Two-dimensional C₂¹¹⁺ at a bond length of 0.05: a moment bootstrap for the energy, and which identities to add

An electron moves in the xz plane around two fixed nuclei on the z axis: A, of charge 6, at z = −0.025, and B, of charge 6, at z = 0.025. Its distances are a from A and b from B. E is the ground-state energy. In atomic units, without the constant Coulomb energy between A and B,
  H = −∇²/2 + V, with V = −6/a − 6/b.
A large variational calculation gives E ≈ −208.464 (computed), and the continuum starts at 0. The task is to prove a lower bound without a basis set.

The configurations are |a − b| ≤ 0.05 ≤ a + b. Let c = (a² + b² − 0.0025)/(2ab), the cosine of the angle between the directions to A and B. The lowest state is unique and has no nodes, so it is a function of a and b that is symmetric in a and b. With Δ = ∇²,
  |∇a|² = 1, |∇b|² = 1, ∇a·∇b = c, Δa = 1/a, Δb = 1/b.

Let ψ be the lowest state, ⟨X⟩ the mean of X with weight |ψ|², and g = ∇ ln ψ. For any function f, ⟨f(H − E)⟩ = 0, which after integrating by parts reads
  ⟨f|g|²/2 + f(V − E) − Δf/4⟩ = 0.
For any vector field Y, integrating by parts gives
  ⟨Y·g + div Y/2⟩ = 0,
where div(h∇v) = ∇h·∇v + hΔv. Here Y and ∇f must stay bounded near the charges, have no jumps, and grow at most like a power, so that no boundary term is left. The bootstrap keeps a few of these identities, forgets that they come from a wave function, and allows any probability distribution of the configuration and of g that satisfies them. The bound is the lowest energy of any allowed distribution. An identity that this distribution already satisfies can't improve it alone. One that it violates may not either, if other distributions tie with it. To prove a bound, add the identities with multipliers, so that f and Y become sums. Completing the square in g gives
  ⟨f(V − E) − Δf/4 + div Y/2 − |Y|²/(2f)⟩ ≤ 0, provided that f ≥ 0.
So if the function in these brackets is nowhere negative with E₀ in place of E, then (E − E₀)⟨f⟩ ≥ 0, and E ≥ E₀. “Proved” means that this was verified rigorously for all configurations by Bernstein subdivision. Proved bounds are rounded down, and the gaps and their percentages come from the bounds and E as printed. Limits are for ε → 0⁺, and a vanishing probability can still add to a mean that is large there. The distributions are rounded, so they meet even the kept identities only to within about 3% of their terms.

Each round scans a list of 16 simple identities for single additions, taking each f with its matching Y. It also looks for groups, by adding all the identities up to some degree and, if they gain, dropping the least useful in turn. It sets aside additions that gain too little, are numerically doubtful, or would bring more than 6 new identities or 17 in all. Of the rest it keeps the one with the largest estimate of ln(old gap/new gap)/(n + 1), even if another has a better bound. Here n is the number of identities added, and the gap is to the computed E. Any other additions shown are picked afterwards, and only if their bounds are worse and don't nearly tie. The tests on the distributions also come afterwards, and play no part in the choice.

Start with (1) and (2):
  (1) f = 1: ⟨|g|²⟩/2 − 6⟨1/a⟩ − 6⟨1/b⟩ − E = 0.
  (2) Y = ∇a + ∇b: ⟨∇a·g⟩ + ⟨∇b·g⟩ + ⟨1/a⟩/2 + ⟨1/b⟩/2 = 0.
With f = 1 and Y = 12∇a + 12∇b, E ≥ −288 is proved, which leaves a gap of 80 to the computed E.
The allowed distribution with the lowest energy is about this one (computed), which no wave function has:
  probability 1 at a = 0.1, b = 0.05 (on the axis, on the side of B), with g = −12∇a − 12∇b
  probability 66ε at a = 0.05 + ε, b = ε (at B), with g = −12∇a − 12∇b

Round 1. Some of the candidate identities, tested on this distribution with E = −288:
  (3) f = a + b: ⟨(a + b)|g|²⟩/2 − ⟨1/a⟩/4 − ⟨1/b⟩/4 − 12 − 6⟨a/b⟩ − 6⟨b/a⟩ − E⟨a + b⟩ = 0.
    Here the left side is 43.2 − 2.5 − 21.5 − 12.0 − 31.8 − 3.0 + 43.2 ≈ 15.6.
  (4) Y = a∇b + b∇a: ⟨b∇a·g⟩ + ⟨a∇b·g⟩ + ⟨a/b⟩/2 + ⟨b/a⟩/2 + ⟨c⟩ = 0.
    Here the left side is −1.20 − 2.40 + 2.65 + 0.25 + 1.00 ≈ 0.30.
  (5) f = a³ + b³: ⟨(a³ + b³)|g|²⟩/2 − 9⟨a⟩/4 − 9⟨b⟩/4 − 6⟨a³/b⟩ − 6⟨a²⟩ − 6⟨b³/a⟩ − 6⟨b²⟩ − E⟨a³ + b³⟩ = 0.
    Here the left side is 0.324 − 0.225 − 0.113 − 0.170 − 0.060 − 0.008 − 0.015 + 0.324 ≈ 0.057.
  (6) Y = a³∇b + b³∇a: ⟨b³∇a·g⟩ + ⟨a³∇b·g⟩ + ⟨a³/b⟩/2 + ⟨b³/a⟩/2 + 3⟨a²c⟩/2 + 3⟨b²c⟩/2 = 0.
    Here the left side is −0.0030 − 0.0240 + 0.0141 + 0.0006 + 0.0150 + 0.0038 ≈ 0.0065.
  (7) Y = a³∇a + b³∇b: ⟨a³∇a·g⟩ + ⟨b³∇b·g⟩ + 2⟨a²⟩ + 2⟨b²⟩ = 0.
    Here the left side is −0.0240 − 0.0030 + 0.0200 + 0.0050 ≈ −0.0020.
  (8) Y = a∇a + b∇b: ⟨a∇a·g⟩ + ⟨b∇b·g⟩ + 2 = 0.
    Here the left side is −2.40 − 1.20 + 2.00 ≈ −1.60.
  (9) f = ab: ⟨ab|g|²⟩/2 − ⟨a/b⟩/4 − ⟨b/a⟩/4 − 6⟨a⟩ − 6⟨b⟩ − ⟨c⟩/2 − E⟨ab⟩ = 0.
    Here the left side is 1.44 − 1.33 − 0.13 − 0.60 − 0.30 − 0.50 + 1.44 ≈ 0.02.
  (10) Y = ab∇a + ab∇b: ⟨ab∇a·g⟩ + ⟨ab∇b·g⟩ + ⟨a⟩ + ⟨b⟩ + ⟨ac⟩/2 + ⟨bc⟩/2 = 0.
    Here the left side is −0.120 − 0.120 + 0.100 + 0.050 + 0.050 + 0.025 ≈ −0.015.
Adding identities to those kept so far would give (computed):
  (5), (6) and (7): E ≥ −255
  (9) and (10): no gain (meaning under about 1% of what is left to gain)
  (3), (4) and (8): E ≥ −215
Keep (3), (4) and (8). Leaving one of them out would give, for example (computed):
  (3) and (4) alone: E ≥ −221
  (3) and (8) alone: no gain
With f = 1 + 1.55a + 1.55b and Y = (10.3 − 44a + 76b)∇a + (10.3 + 76a − 44b)∇b, E ≥ −215.3 is proved, which leaves a gap of 6.8.
The allowed distribution with the lowest energy is about this one (computed), which no wave function has:
  probability 1 at a = 0.0581, b = 0.0216 (on the side of B), with g = −8.35∇a − 12.3∇b
  probability 0.018ε at a = 1/ε + 0.05, b = 1/ε (far away, on the axis, on the side of B), with g = −10.3∇a − 10.3∇b

Round 2. Some of the candidate identities, tested on this distribution with E = −215.3:
  (9) as above.
    Here the left side tends to +∞.
  (10) as above.
    Here the left side tends to −∞.
Adding identities to those kept so far would give (computed):
  (9) and (10): E ≥ −210.6
Keep (9) and (10). Leaving one of them out would give, for example (computed):
  (9) alone: E ≥ −210.7
With f = 1 − 0.23a − 0.23b + 3ab and Y = (9.11 − 48a + 57b − 30ab)∇a + (9.11 + 57a − 48b − 30ab)∇b, E ≥ −210.7 is proved, which leaves a gap of 2.2.
The allowed distribution with the lowest energy is about this one (computed), which no wave function has:
  probability 0.65 at a = 0.052, b = 0.0162 (on the side of B), with g = −7.61∇a − 11.4∇b
  probability 0.35 at a = 0.132, b = 0.082 (on the axis, on the side of B), with g = −7.24∇a − 12.6∇b

Round 3. Some of the candidate identities, tested on this distribution with E = −210.7:
  (11) Y = a²∇a + b²∇b: ⟨a²∇a·g⟩ + ⟨b²∇b·g⟩ + 3⟨a⟩/2 + 3⟨b⟩/2 = 0.
    Here the left side is −0.140 − 0.049 + 0.120 + 0.059 ≈ −0.010.
  (12) Y = a²∇b + b²∇a: ⟨b²∇a·g⟩ + ⟨a²∇b·g⟩ + ⟨a²/b⟩/2 + ⟨b²/a⟩/2 + ⟨ac⟩ + ⟨bc⟩ = 0.
    Here the left side is −0.049 − 0.145 + 0.091 + 0.011 + 0.056 + 0.032 ≈ −0.004.
  (5) as above.
    Here the left side is 0.208 − 0.180 − 0.088 − 0.093 − 0.047 − 0.009 − 0.015 + 0.230 ≈ 0.006.
  (7) as above.
    Here the left side is −0.0170 − 0.0039 + 0.0157 + 0.0050 ≈ −0.0002.
  (13) f = a²b + ab²: ⟨(a²b + ab²)|g|²⟩/2 − ⟨a²/b⟩/4 − ⟨a⟩ − ⟨b²/a⟩/4 − ⟨b⟩ − 6⟨a²⟩ − 12⟨ab⟩ − ⟨ac⟩ − 6⟨b²⟩ − ⟨bc⟩ − E⟨a²b + ab²⟩ = 0.
    Here the left side is 0.164 − 0.046 − 0.080 − 0.005 − 0.039 − 0.047 − 0.052 − 0.056 − 0.015 − 0.032 + 0.179 ≈ −0.029.
  (14) Y = a²b∇b + ab²∇a: ⟨ab²∇a·g⟩ + ⟨a²b∇b·g⟩ + ⟨a²⟩ + ⟨b²⟩ + 2⟨abc⟩ = 0.
    Here the left side is −0.0063 − 0.0103 + 0.0079 + 0.0025 + 0.0079 ≈ 0.0017.
  (15) Y = a²b∇a + ab²∇b: ⟨a²b∇a·g⟩ + ⟨ab²∇b·g⟩ + 3⟨ab⟩ + ⟨a²c⟩/2 + ⟨b²c⟩/2 = 0.
    Here the left side is −0.0102 − 0.0063 + 0.0130 + 0.0033 + 0.0012 ≈ 0.0010.
  (6) as above.
    Here the left side is −0.0039 − 0.0172 + 0.0077 + 0.0008 + 0.0099 + 0.0036 ≈ 0.0009.
  (16) f = a² + b²: ⟨(a² + b²)|g|²⟩/2 − 2 − 6⟨a²/b⟩ − 6⟨a⟩ − 6⟨b²/a⟩ − 6⟨b⟩ − E⟨a² + b²⟩ = 0.
    Here the left side is 1.89 − 2.00 − 1.10 − 0.48 − 0.13 − 0.24 + 2.19 ≈ 0.13.
Adding identities to those kept so far would give (computed):
  (11): E ≥ −210.43
  (12): E ≥ −210.43
  (13), (14) and (15): E ≥ −209.49
  (5), (6) and (7): E ≥ −209.46
  (11), (12) and (16): E ≥ −209.59
Keep (5), (6) and (7). Leaving one of them out would give, for example (computed):
  (5) and (7) alone: E ≥ −209.61
  (5) and (6) alone: E ≥ −210.00
With f = 1 + 1.404a + 1.404b − 34ab + 73.3a³ + 73.3b³ and Y = (9.8794 − 34.3a + 59b − 300ab + 1300a³ + 200b³)∇a + (9.8794 + 59a − 34.3b − 300ab + 200a³ + 1300b³)∇b, E ≥ −209.5 is proved, which leaves a gap of 1.0.
One more round was tried, but did not end in a better proved bound.

With 10 identities, the gap is 1.3% of the first one, and 0.50% of the binding energy.